Certified bond orders and charges of a C₁₂H₁₂ non-Kekulé diradical with one pentagon in the Hubbard model

The molecule is C₁₂H₁₂, with the SMILES [CH2]C=CC1=CC(=C)C(C([CH2])=C)=C1. Its 12 carbons, numbered in that order, have one π orbital each, and the 12 bonds are 1–2–…–7, 8–9–10, 4–12, 6–8, 8–12 and 9–11. The Hamiltonian is H = −t Σ hᵢⱼ + U Σ nᵢ↑nᵢ↓, where hᵢⱼ = Σσ (c†ᵢσ cⱼσ + h.c.) hops along a bond. Here t = 1 and U = 1, so energies are in units of t.

Consider the lowest state of this finite lattice model with 12 π electrons and total spin S = Sᶻ = 0, or the equal mixture if there are several. We bound its expectation values of 12 local operators X, such as h₁₂, n₅, n₇↑n₇↓ and S₁·S₂. A bond's order is ⟨hᵢⱼ⟩/2.

Bounds are rounded outwards (lower ones down, upper ones up, after a tiny safety margin that can shift even round values). Ratios and percentages come from the printed numbers.

The Hückel levels are −2.353, −1.744, −1.414, −1, −0.567, 0 (twice), 0.339, 1.184, 1.414, 2 and 2.141, so 12 free electrons leave an open shell, with two in the two orbitals at 0. A Lanczos vector of spin 0 over 853,776 determinants shows that the lowest singlet has ⟨H⟩ ≤ −11.5675, against −11.3693 for the best determinant found, a correlation energy of 0.1982. So that singlet's ⟨X⟩ lies between the least and greatest values over all moments that obey its ceiling on ⟨H⟩, make ⟨A†B⟩ a positive semidefinite matrix, and have ⟨A†Z⟩ = 0 for Z = Σnᵢ − 12 and the total Sᶻ and S⁺. They are also invariant under spin rotations and the symmetry (10↔11). A and B run over 1, cᵢσ, nᵢ, nᵢ↑nᵢ↓, cᵢ↑cᵢ↓ and the spins Sᵢ and the families below, together with adjoints, spin-rotated images and i ↔ j.

level | added | moments | ⟨H⟩ ≥ | room under the ceiling | room/correlation energy | seconds for all X
1 | nᵢ↓cᵢ↑ on the 12 atoms | 580 | −11.9389 | 0.3714 | 187% | 9.5
2 | Sᶻᵢcⱼ↑ + S⁻ᵢcⱼ↓ on the 12 bonds | 1189 | −11.7271 | 0.1596 | 81% | 42
3 | c†ᵢσ cⱼσ′ and cᵢσ cⱼσ′ on the 12 bonds | 1836 | −11.7065 | 0.1390 | 70% | 120
4 | stationarity conditions, ⟨[H, A†B]⟩ = 0, true of any eigenstate, for A and B of the form cᵢ↑ or nᵢ↓cᵢ↑ | 1975 | −11.6968 | 0.1293 | 65% | 150

Each end of each interval on ⟨X⟩ has its own verified certificate.

X | level 1 | level 2 | level 3 | level 4 | symmetry-averaged trial state
h₁₂ | [0.70, 1.97] | [1.01, 1.89] | [1.044, 1.875] | [1.257, 1.765] | 1.572
h₂₃ | [0.28, 1.76] | [0.57, 1.59] | [0.606, 1.567] | [0.835, 1.356] | 1.113
h₃₄ | [0.28, 1.72] | [0.61, 1.57] | [0.658, 1.549] | [0.846, 1.372] | 1.151
h₄₅ | [0.29, 1.75] | [0.59, 1.59] | [0.635, 1.556] | [0.824, 1.398] | 1.164
h₆₈ | [0.03, 1.44] | [0.29, 1.23] | [0.331, 1.194] | [0.597, 0.950] | 0.752
h₁₂ − h₆₈ | [−0.31, 1.69] | [0.08, 1.39] | [0.125, 1.348] | [0.457, 1.073] | 0.820
n₅ | [0.50, 1.60] | [0.71, 1.44] | [0.737, 1.405] | [0.874, 1.262] | 1.073
n₇ | [0.31, 1.52] | [0.50, 1.31] | [0.534, 1.285] | [0.701, 1.132] | 0.891
n₇↑n₇↓ | [−0.01, 0.56] | [0.00, 0.37] | [0.010, 0.352] | [0.063, 0.269] | 0.132
n₈↑n₈↓ | [0.00, 0.58] | [0.07, 0.44] | [0.082, 0.424] | [0.154, 0.318] | 0.237
S₁·S₂ | [−0.66, 0.66] | [−0.50, −0.09] | [−0.478, −0.108] | [−0.376, −0.202] | −0.306
S₆·S₈ | [−0.60, 0.60] | [−0.25, 0.06] | [−0.221, 0.049] | [−0.190, 0.031] | −0.060

Level 2 proves that bond 1–2 has a higher order than 6–8. No level proves that atom 5 has a negative π charge or that atom 7 has a positive π charge, as in the trial state. Subtracting level 4's intervals of h₁₂ and h₆₈ would give [0.307, 1.168], 1.40 times as wide as bounding the difference itself. Stationarity narrows the intervals by 18% for S₆·S₈ up to 59% for h₆₈.

A worse trial state raises the ceiling. At level 3 the interval for h₆₈ then grows like this:

ceiling raised by | room | interval | width/√room
0 | 0.1390 | [0.331, 1.194] | 2.3
0.1 | 0.2390 | [0.186, 1.310] | 2.3
0.4 | 0.5390 | [−0.126, 1.534] | 2.3
2 | 2.1390 | [−1.043, 1.966] | 2.1

From the first row to the third, the width goes as the room to the power 0.48, near the ½ expected if the least energy at fixed ⟨X⟩ is quadratic in ⟨X⟩.